Closed-form bounds for a C₁₃H₁₃ radical with one hexagon in the Hubbard model

The molecule is C₁₃H₁₃, with the SMILES [CH2]C(=C)c1cccc(C=CC=C)c1. Its 13 carbons, numbered in that order, have one π orbital each, and the 13 bonds are 1–2–3, 4–5–…–12, 2–4, 4–13 and 8–13. The Hamiltonian is H = −t Σ hᵢⱼ + U Σ nᵢ↑nᵢ↓, where hᵢⱼ = Σσ (c†ᵢσ cⱼσ + h.c.) hops along a bond. Here t = 1 and U = 1, so energies are in units of t.

We bracket E₀, the lowest energy of this finite lattice model with 13 π electrons, from the bond graph and its spectrum. Working figures are rounded, while bounds come from interval arithmetic.

Bounds are rounded outwards (lower ones down, upper ones up), and working figures to the nearest. Gaps and percentages come from the printed bounds, and a percentage after “at least” is rounded down.

The graph is bipartite, with the seven atoms 1, 3, 4, 6, 8, 10 and 12 on one sublattice and six on the other, so by Lieb's theorem the ground state has spin 1/2. Its adjacency matrix A has one zero eigenvalue, and the others are ±x, where y = x² solves y⁶ − 13y⁵ + 62y⁴ − 136y³ + 140y² − 61y + 8 = 0. So x = 2.26651, 1.82083, 1.51961, 1.15245, 0.82905 and 0.47204. Dropping the repulsion gives E₀ ≥ −2Σx ≥ −16.121.

At half filling the repulsion equals 0.5Σ(nᵢ − 1)². Give each atom all of its repulsion and half of each hop. Its d neighbours act as one orbital with hopping √d/2, so that star's lowest energy is 0.25 − √(0.0625 + d). With three of degree 1, seven of degree 2 and three of degree 3, E₀ ≥ −3×0.7808 − 7×1.1862 − 3×1.5000 = −15.1458.

Langer and Mattis's bound splits H − 3.25 by spin, into two copies of Tσ + 0.25Σsᵢ(nᵢσ − ½), where Tσ is one spin's hopping and sᵢ = 2nᵢ,−σ − 1 = ±1 is conserved. With s the diagonal matrix of those signs, each is at least −½tr√(A² + 0.0625 − 0.25(As + sA)). Changing sign on one sublattice reverses only the last term, so by concavity it can be dropped:
E₀ ≥ 3.25 − tr√(A² + 0.0625) ≈ 3.25 − 2(2.2803 + 1.8379 + 1.5400 + 1.1793 + 0.8659 + 0.5342) − 0.25 = −13.4752, and the certified bound is E₀ ≥ −13.476.

Counting closed walks avoids the eigenvalues. From tr A² = 26, Jensen's inequality gives E₀ ≥ 3.25 − 13√(2 + 0.0625) ≥ −15.420. The graph has 13 bonds, 16 two-bond paths, 18 three-bond paths, three three-armed stars and one 6-cycle, so tr A⁴ = 2×13 + 4×16 = 90 and tr A⁶ = 2×13 + 12×16 + 6×18 + 12×3 + 12×1 = 374. The Gauss rule with these moments of y = x² has nodes at the roots of 247y² − 1261y + 812, 0.756 and 4.349, with weights 8.499 and 4.501. It can only overestimate √(y + 0.0625), whose fourth derivative is negative, so E₀ ≥ −13.893, which recovers 79% of the 1.944 that Jensen lost.

For upper bounds, let the two spins fill the negative levels of −A with opposite staggered potentials ±Δ. At Δ = 0.05, with ω = √(x² + Δ²), each eigenvalue ±x contributes −x²/ω to the hopping energy and Δ/ω to the total staggered moment.

x | eigenvalues | ω | x²/ω | Δ/ω
2.26651 | 2 | 2.2671 | 2.2659 | 0.0221
1.82083 | 2 | 1.8215 | 1.8202 | 0.0274
1.51961 | 2 | 1.5204 | 1.5188 | 0.0329
1.15245 | 2 | 1.1535 | 1.1514 | 0.0433
0.82905 | 2 | 0.8306 | 0.8275 | 0.0602
0.47204 | 2 | 0.4747 | 0.4694 | 0.1053
0.00000 | 1 | 0.0500 | 0.0000 | 1.0000

The hopping energy is −16.1064, and the moment per atom is m = 0.12172. Each atom's double occupancy is (1 − mᵢ²)/4, and uneven moments only lower the total, so this spin-density wave's repulsion is at most 3.25(1 − m²) ≈ 3.2018, and E₀ ≤ −12.904. A self-consistent unrestricted determinant reaches −13.012, with |n↑ − n↓| = 0.57 (1, 3), 0.10 (2), 0.02 (5, 7, 13), 0.01 (4, 6), 0.004 (8), 0.003 (10, 12), 0.002 (9) and 0.001 (11) on the atoms in brackets.

A product of singlets puts the six-electron ground state on the hexagon {4, 5, 6, 7, 8, 13} (at most −6.6011) and the two-electron one on 2–3, 9–10 and 11–12 (0.5 − √4.25 = −1.5616 each), and leaves one electron on atom 1. The other four bonds average to zero, so E₀ ≤ −11.285.

With the unrestricted determinant, −13.476 ≤ E₀ ≤ −13.012, a gap of 3.6% of that state's binding energy from separate atoms. A matrix-product state of bond dimension 200 reaches −13.241, so at least 49% of that gap is on the upper side. The ground state is also a trial state at any other U′, with energy E₀ + (U′ − 1)D, where D = Σ⟨nᵢ↑nᵢ↓⟩. Langer and Mattis's bound is −16.121 at U′ = 0 and −11.443 at U′ = 2, so (−11.443 + 13.241)/1 ≤ D ≤ (−13.241 + 16.121)/1. The mean double occupancy D/13 therefore lies between 0.138 and 0.222.